A strict-correlation bound on the ground state of two electrons hopping on 6 sites of a triangular lattice

A finite lattice model has two spin-polarized electrons, at most one per site. Along two unit vectors at 60°, the sites are A (1,0), B (1,1), C (1,2), D (0,3), E (1,3), F (2,3):

  A
   B
    C
   D E F

The Coulomb pair energy 100/r is rounded to w = 100, 58, 50, 38, 33, 28 at squared distances r² = 1, 3, 4, 7, 9, 13. A neutralizing background, −(1/3)Σ_j w_ij, gives the rounded site energies v = A −83, B −115, C −136, D −115, E −128, F −91. With n_i counting the particles on site i, the Hamiltonian is Ĥ = T + Σ v_i n_i + W, where W is the total repulsion and T hops with amplitude −t = −10 along the bonds AB, BC, CD, CE, DE, EF. E₀ is its lowest eigenvalue.

Bounds are rounded outwards (lower ones down, upper ones up). Gaps come from the printed numbers.

The pair energies are
    B   C   D   E   F
A 100  50  38  33  28
B     100  58  50  38
C         100 100  58
D             100  50
E                 100

Upper bounds. Without hopping, the best configuration (list of occupied sites) is BE, with repulsion 50 and site energy −243, so E₀ ≤ −193. A trial vector from diagonalizing 15 states gives E₀ ≤ −210.62, with ⟨n⟩ = A 0.20, B 0.74, C 0.14, D 0.13, E 0.72, F 0.07. Gaps are relative to the 17.62 that hopping gains.

Lower bounds. For any potential u, Ĥ = (T + Σ (v_i + u_i) n_i) + (W − Σ u_i n_i). The first part describes free fermions, and is at least the sum of its lowest filled levels, which are rounded down here. The second is classical, and is at least its minimum over the 15 configurations.
1. Take u = 0. The filled levels sum to −150.71 − 126.98 = −277.69. The classical minimum is 28, at AF. So E₀ ≥ −249.69 (gap 222%).
2. Take u = −v, which leaves bare hopping. The filled levels sum to −23.35 − 11.00 = −34.35. The classical minimum is 50 − 243 = −193, at BE. So E₀ ≥ −227.35 (gap 95%).
3. Take the mean field of the trial occupations, Σ_{j≠i} w_ij ⟨n_j⟩, rounded and shifted: u = (34, 2, 95, 62, 0, 42). The filled levels sum to −131.99 − 115.73 = −247.72. The classical minimum is 50 − 129 = −79, at AC (tied with CF). So E₀ ≥ −326.72 (gap 659%).
4. Maximize over u, which is Kohn–Sham theory with the strictly correlated functional, and round: u = (0, 20, 53, 41, 33, 8). The filled levels sum to −110.84 − 101.53 = −212.37. The classical minimum is 50 − 53 = −3, at AC (tied with AD, BD, BE and CF). So E₀ ≥ −215.37 (gap 27%).

Before u is rounded, mixtures of the free ground states and of the classical minima share one density, A 0.18, B 0.71, C 0.25, D 0.12, E 0.63, F 0.11 (uncertified). The determinant of the filled levels is itself a trial state, with energy at most −208.5. The gap of 4.75 has two sources: the trial vector lies 1.42 above step 4's sum of levels and 3.33 above its classical minimum. Eight of the vector's likeliest configurations are
configuration | repulsion W | Σu | W − Σu above its minimum | probability
BE | 50 | 53 | 0 | 0.549
AE | 33 | 33 | 3 | 0.131
BD | 58 | 61 | 0 | 0.096
BF | 38 | 28 | 13 | 0.049
BC | 100 | 73 | 30 | 0.043
CE | 100 | 86 | 17 | 0.042
AC | 50 | 53 | 0 | 0.033
AD | 38 | 41 | 0 | 0.028

Changing the hopping, with u optimized anew and each gap relative to that hopping's gain:
t | E₀ ≥, with u = 0 | E₀ ≥, best u | E₀ ≤ | gap
2 | −236.8 | −194.49 | −193.85 | 75%
5 | −240.1 | −200.78 | −198.16 | 51%
10 | −249.7 | −215.37 | −210.62 | 27%
20 | −277.5 | −248.05 | −241.95 | 12%
50 | −375.3 | −349.98 | −343.02 | 4.6%
200 | −887.2 | −864.47 | −857.05 | 1.1%